Free energy of the hard-core lattice gas on the honeycomb lattice

The infinite honeycomb lattice has sites A and B in each cell (x,y). The bonds are A–B, A–B(−1,0), A–B(0,−1) and their translates, where a bare letter means cell 0. Each site holds n = 0 or 1 particles. The Boltzmann weight has a factor (1 − nᵢnⱼ) for each bond and (1/2)^nᵢ for each site. Z sums these weights on a box of N sites with free boundaries. Bound p = lim (ln Z)/N, which is −βf per site.

Bounds are rounded outwards (lower ones down, upper ones up). Gaps and percentages come from the printed numbers, unless stated otherwise.

Give the states 0, 1 independent probabilities (1, 0) on A; (2/3, 1/3) on B, which breaks no exclusion. By Gibbs–Bogoliubov, p is at least any state's entropy plus its mean log weight, here 0.3183 + (1/6) ln(1/2), so p ≥ 0.2027.

Order the sites by y, then x, then letter, and write the weight as a product of one factor W per site, which depends on that site and on a few earlier ones, its shield. Summing over the last site turns its W into a number R(shield), and so on backwards, so each site multiplies Z by between min R and max R. Moving a positive factor from some sites in one W to their translates in another leaves p unchanged, and can make R more even. Each site is numbered 0, and its shield 1, 2, … is the first k of its list, but always includes those before the semicolon, with which it interacts.
A: B(−1,0), B(0,−1); B(1,−1), B(2,−1), B(3,−1), B(−2,0), B(4,−1), B(−3,0), B(5,−1), B(−4,0), B(6,−1)
B: A; B(1,−1), B(−1,0), B(2,−1), B(3,−1), B(−2,0), B(4,−1), B(−3,0), B(5,−1), B(−4,0), B(6,−1)
States that break an exclusion within the shield cannot occur, and are left out.

With nothing moved, only the sites that interact with site 0 matter.
A: W = (1 − n₀n₁)(1 − n₀n₂) · (1/2)^n₀, so R(00) = 1 + 1/2 = 3/2, R(01) = R(10) = R(11) = 1.
B: W = (1 − n₀n₁) · (1/2)^n₀, so R(0) = 1 + 1/2 = 3/2, R(1) = 1.
Hence 1 × 1 ≤ e^(2p) ≤ 3/2 × 3/2, and 0.000 ≤ p ≤ 0.406.

At k = 1, move factors from 1 of A to 0 of B; 2 of A to 0 of B and 1 of B to 0 of A.
A: W = (1 − n₀n₁)(1 − n₀n₂) · (1/2)^n₀ · (7/6)^(n₁ + n₂) · (8/11)^n₀, so R(00) = 1 + 4/11 = 15/11, R(01) = R(10) = 7/6, R(11) = 49/36.
B: W = (1 − n₀n₁) · (1/2)^n₀ · (6/7)^(2n₀) · (11/8)^n₁, so R(0) = 1 + 18/49 = 67/49, R(1) = 11/8.
Hence 7/6 × 67/49 ≤ e^(2p) ≤ 15/11 × 11/8, and 0.233 ≤ p ≤ 0.315.

At k = 2, move factors from 1 of A to 0 of B; 2 of A to 0 of B; 1 of B to 0 of A; 2 of B to 0 of B and 1,2 of A to 0,2 of B.
A: W = (1 − n₀n₁)(1 − n₀n₂) · (1/2)^n₀ · (51/37)^(n₁ − n₁n₂ + n₂) · (34/45)^n₀, so R(00) = 1 + 17/45 = 62/45, R(01) = R(10) = R(11) = 51/37.
B: W = (1 − n₀n₁) · (1/2)^n₀ · (37/51)^(2n₀ − n₀n₂) · (45/34)^n₁ · (26/25)^(n₀ − n₂), so R(00) = 1 + 0.274 = 1.274, R(01) = 0.9615 + 0.3627 ≈ 1.324, R(10) = 1.324, R(11) = 1.273.
Hence, rounding outwards, 62/45 × 1.272 ≤ e^(2p) ≤ 51/37 × 1.325, and 0.280 ≤ p ≤ 0.302.

At k = 3, move factors from 1 of A to 0 of B; 2 of A to 0 of B; 1 of B to 0 of A; 2 of B to 0 of B; 1,2 of A to 0,2 of B and 1,2 of B to 0,3 of A.
A: W = (1 − n₀n₁)(1 − n₀n₂) · (1/2)^n₀ · (34/25)^(n₁ + n₂) · (24/31)^n₀ · (3/4)^(n₁n₂) · (40/43)^(n₀n₃), so R(000) = 1 + 0.387 = 1.387, R(001) = 1 + 0.360 = 1.360, R(110) = R(111) = 1.387, and otherwise R = 1.360.
B: With the exclusion already obeyed on 1–3, W = (1 − n₀n₁) · (1/2)^n₀ · (25/34)^(2n₀) · (31/24)^n₁ · (43/40)^(n₀ + n₁n₂ − n₂) · (4/3)^(n₀n₂), so R(000) = R(001) = 1 + 0.291 = 1.291, R(010) = R(011) = 0.9302 + 0.3604 ≈ 1.291, R(100) = R(110) = 1.292.
Hence, rounding outwards, 1.360 × 1.290 ≤ e^(2p) ≤ 1.388 × 1.292, and 0.281 ≤ p ≤ 0.293.

Next, arbitrary moved factors are optimized for each side separately, the lower one by a local search. The upper bound is then the Markov entropy decomposition, which replaces the entropy per site by that of a site given its shield. Gaps are relative to Δ ≈ 0.287, the midpoint of the best bounds.
k | shield states | p ≥ | p ≤ | gap/Δ | time
1 | 6 | 0.281 | 0.312 | 11% | 0.1 s
2 | 8 | 0.2814 | 0.2886 | 2.5% | 0.1 s
3 | 14 | 0.2868 | 0.2886 | 0.63% | 0.1 s
4 | 28 | 0.28716 | 0.28728 | 0.042% | 0.09 s
5 | 56 | 0.287182 | 0.287272 | 0.031% | 0.1 s
7 | 224 | 0.2871991 | 0.2872042 | 0.0018% | 0.2 s
9 | 896 | 0.28720009 | 0.28720039 | 0.00010% | 1 s
11 | 3,584 | 0.287200152 | 0.287200171 | 6.6×10⁻⁶% | 24 s

The Bethe approximation, 0.287128, lies 0.025% of Δ below the best lower bound. At k = 7, the upper bound is 0.406 with nothing moved, 0.3120 with one-site factors, 0.287334 with pairs, 0.2872089 with triples and 0.2872042 with four-site factors, as with all factors. Leaving one site that doesn't interact with site 0 out of a k = 7 shield raises the unrounded upper bound by these shares of Δ: for A, B(1,−1) 0.46%, B(2,−1) 0.023%, B(3,−1) under 0.001%, B(−2,0) 0.0015%, B(4,−1) under 0.001%; for B, B(1,−1) 8.4%, B(−1,0) 0.22%, B(2,−1) 0.44%, B(3,−1) 0.025%, B(−2,0) 0.023%, B(4,−1) under 0.001%.

The local distribution that attains the k = 11 upper bound has, uncertified, ⟨nᵢ⟩ = 0.187, against 0.167 in the product state. With the weight (1/2)^(nᵢ) changed to w^(nᵢ), w = 250/501 gives p ≤ 0.286827473 and w = 501/1000 gives p ≤ 0.287573192. As p is convex in ln w, with slope ⟨nᵢ⟩, chords to p ≥ 0.287200152 prove 0.18652 ≤ ⟨nᵢ⟩ ≤ 0.18671, averaged over sites. For the entropy s = p − ⟨nᵢ⟩ ln(1/2) that means 0.41648 ≤ s ≤ 0.41662, out of ln 2 = 0.693.